Delsarte–Yudin bounds for 23 particles on the sphere S² with the softened repulsion 1/(r² + 0.2)

N = 23 classical particles lie on the unit sphere in ℝ³, and r is the chord between two. The energy E sums 1/(r² + 0.2) over all 253 pairs, and E₀ is its minimum.

Bounds are rounded outwards (lower ones down, upper ones up). Gaps come from the printed bounds, and shares of the gap are rounded so that they add up.

With t = x·y = 1 − r²/2, a pair has f(t) = 1/(2.2 − 2t). The zonal polynomials of S² are P₁ = t, P₂ = (3t² − 1)/2, P₃ = (5t³ − 3t)/2, P₄ = (35t⁴ − 30t² + 3)/8, P₅ = (63t⁵ − 70t³ + 15t)/8, P₆ = (231t⁶ − 315t⁴ + 105t² − 5)/16, … By the addition theorem, each structure factor S_k = 1 + (2/23) Σ_pairs P_k(t) is a sum of squares. For h = Σ c_k P_k,
E = 264.5 c₀ − 11.5 h(1) + Σ_pairs (f − h) + 11.5 Σ_(k≥1) c_k S_k,
so E₀ ≥ 264.5 c₀ − 11.5 h(1) if h ≤ f and c₁, c₂, … ≥ 0.

Where should h touch f? The uniform moments are ⟨t^j⟩ = 0, 1/3, 0, 1/5, 0, 1/7, 0, 1/9, … If S₁ to S_m vanished, a particle's 22 partners would have Σ t^j = 23⟨t^j⟩ − 1 = −1, 20/3, −1, 18/5, −1, 16/7, −1, 14/9, … up to j = m. Rule m, the Gauss or Radau quadrature for these sums, puts w partners at each root t of a polynomial. As f's derivatives are nonnegative, its Hermite interpolant there is an h ≤ f. Each has c_k ≥ 0, and proves E₀ ≥ 11.5 Σ w f. The last column is the rule's own 1 + Σ w P_(m+1)(t), which no real configuration can make negative. All entries are calculated from the unrounded t and w.
m | polynomial | t (w) | f(t) | lower bound | S_(m+1)
1 | 22t + 1 | −1/22 (22) | 0.4365 | 110.4 | −9.9
2 | (t + 1)(63t − 17) | −1 (5.46), 0.270 (16.54) | 0.2381, 0.6023 | 129.5 | −10
3 | 57t² + 6t − 17 | −0.601 (10.86), 0.496 (11.14) | 0.2939, 0.8278 | 142.7 | −6.6
4 | (t + 1)(85t² − 22t − 17) | −1 (2.39), −0.336 (11.05), 0.595 (8.57) | 0.2381, 0.3482, 0.9900 | 148.31 | −6.3
5 | 70t³ + 15t² − 36t − 3 | −0.794 (5.84), −0.082 (9.48), 0.661 (6.67) | 0.2640, 0.4231, 1.140 | 151.36 | −3.8
6 | (t + 1)(385t³ − 45t² − 165t + 9) | −1 (1.26), −0.627 (6.69), 0.054 (8.25), 0.689 (5.81) | 0.2381, 0.2896, 0.4781, 1.218 | 152.358 | −2.2
7 | 245t⁴ + 140t³ − 150t² − 60t + 9 | −0.899 (2.96), −0.491 (6.21), 0.119 (7.35), 0.699 (5.48) | 0.2501, 0.3144, 0.5098, 1.246 | 152.600 | 1.9
At m = 8, the rule has a root outside (−1, 1). Rule 7 has S₉ = 7.0, S₁₀ = −0.90, S₁₁ = −1.7, S₁₂ = 1.4, S₁₃ = −0.024.

For an explicit h of degree 5, round the nodes to −0.8, −0.8, −0.1, −0.1, 0.7, 0.7 (doubled where h is tangent). Calculated unrounded and shown to 4 decimals, f's divided differences are
order 0: 0.2632, 0.2632, 0.4167, 0.4167, 1.25, 1.25
order 1: 0.1385, 0.2193, 0.3472, 1.0417, 3.125
order 2: 0.1154, 0.1827, 0.8681, 2.6042
order 3: 0.0962, 0.4569, 2.1701
order 4: 0.2405, 1.1422
order 5: 0.6011
h = 0.2632 + 0.1385(t + 0.8) + 0.1154(t + 0.8)² + 0.0962(t + 0.8)²(t + 0.1) + 0.2405(t + 0.8)²(t + 0.1)² + 0.6011(t + 0.8)²(t + 0.1)²(t − 0.7)
= 0.4528 + 0.378t + 0.1906t² + 0.3547t³ + 0.9017t⁴ + 0.6011t⁵
= 0.6967 + 0.8484 P₁ + 0.6423 P₂ + 0.409 P₃ + 0.2061 P₄ + 0.0763 P₅.
Here f − h = (t + 0.8)²(t + 0.1)²(t − 0.7)² f⁽⁶⁾(ξ)/720 ≥ 0, h(1) = 2.879 and E₀ ≥ 151.1.

Rule 7 violates S₁₀ ≥ 0. Linear programs go further, with h ≤ f proved in interval arithmetic.
degree | k > 7 held at S_k ≈ 0 | nearest shells t (w) with w ≥ 0.01, uncertified | lower bound | next S_k ≤ −0.002 (k ≤ 24) | seconds
10 | 10 | −0.481 (6.09), 0.122 (7.3), 0.699 (5.47) | 152.605 | S₁₁ = −2.6 | 0.09
11 | 10, 11 | −0.302 (2.87), 0.142 (6.76), 0.7 (5.42) | 152.626 | S₁₂ = −1.5 | 0.07
12 | 10, 11, 12 | −0.154 (2.6), 0.163 (5.98), 0.701 (5.38) | 152.639 | S₁₃ = −1.7 | 0.07
13 | 10, 11, 12, 13 | −0.02 (3.74), 0.204 (4.28), 0.702 (5.34) | 152.650 | S₁₄ = −0.20 | 0.05
24 | 10, 11, 12, 13, 14, 20, 21, 22 | −0.004 (3.83), 0.21 (4.01), 0.702 (5.34) | 152.651 | – | 0.1

The best of 1000 numerical descents has, numerically, the point group D3, 5 kinds of site (6 + 6 + 6 + 3 + 2) and the Delaunay coordinations 5 (×12), 6 (×11), with t from −1 to 0.749. Its verified energy gives 152.651 ≤ E₀ ≤ 152.884. Random positions average 192.57, so the correlation energy (the amount that the upper bound saves) is 39.69. Relative to the correlation energy, the gap is 107% at degree 1, 59% at 2, 26% at 3, 12% at 4, 3.8% at 5, 1.3% at 6, 0.72% at 7, 0.70% at 10, 0.65% at 11, 0.62% at 12, 0.59% at 13 and 0.59% at 24.

Of the remaining gap of 0.233, Σ (f − h) supplies 43.1% (all shares are uncertified, and from unrounded values). Here the trial's pairs are assigned to the relaxed optimum's nearest shell in t, for the first 7 of 9:
r | partners, relaxed | partners, trial | share of gap
0.772 | 5.34 | 5.48 | 42.4%
1.257 | 4.01 | 3.39 | 0.5%
1.417 | 3.83 | 2.87 | 0.1%
1.518 | 0.15 | 2.09 | under 0.1%
1.722 | 4.66 | 3.65 | under 0.1%
1.842 | 1.61 | 2.09 | under 0.1%
1.902 | 0.44 | 1.04 | under 0.1%
The S_k supply 56.9%, with 11.8% from those that the next table leaves out. Forbidding P_k at degree 24 adds the last column to the relative gap. A 0 means zero within the solvers' tolerance.
k | c_k | relaxed S_k | trial S_k | share of gap | loss
1 | 0.883 | 0 | 0 | 0% | 208%
2 | 0.686 | 0 | 0.00054 | 1.9% | 95%
4 | 0.259 | 0 | 0.0087 | 11.1% | 20%
5 | 0.127 | 0 | 0.0056 | 3.5% | 8.5%
6 | 0.0492 | 0 | 0.032 | 7.9% | 2.9%
7 | 0.0120 | 0 | 0.19 | 11.4% | 0.54%
8 | 0 | 2.8 | 3.2 | 0% | 0
9 | 0 | 4.9 | 3.2 | 0% | 0
10 | 0.00266 | 0 | 0.71 | 9.3% | 0.038%

No slack term can exceed the gap, so a ground state has every r ≥ 0.45 (by interval bounds on the last f − h; the trial's least is 0.708) and S₁ ≤ 0.233/(11.5c₁) ≤ 0.023, or |Σx| ≤ 0.73.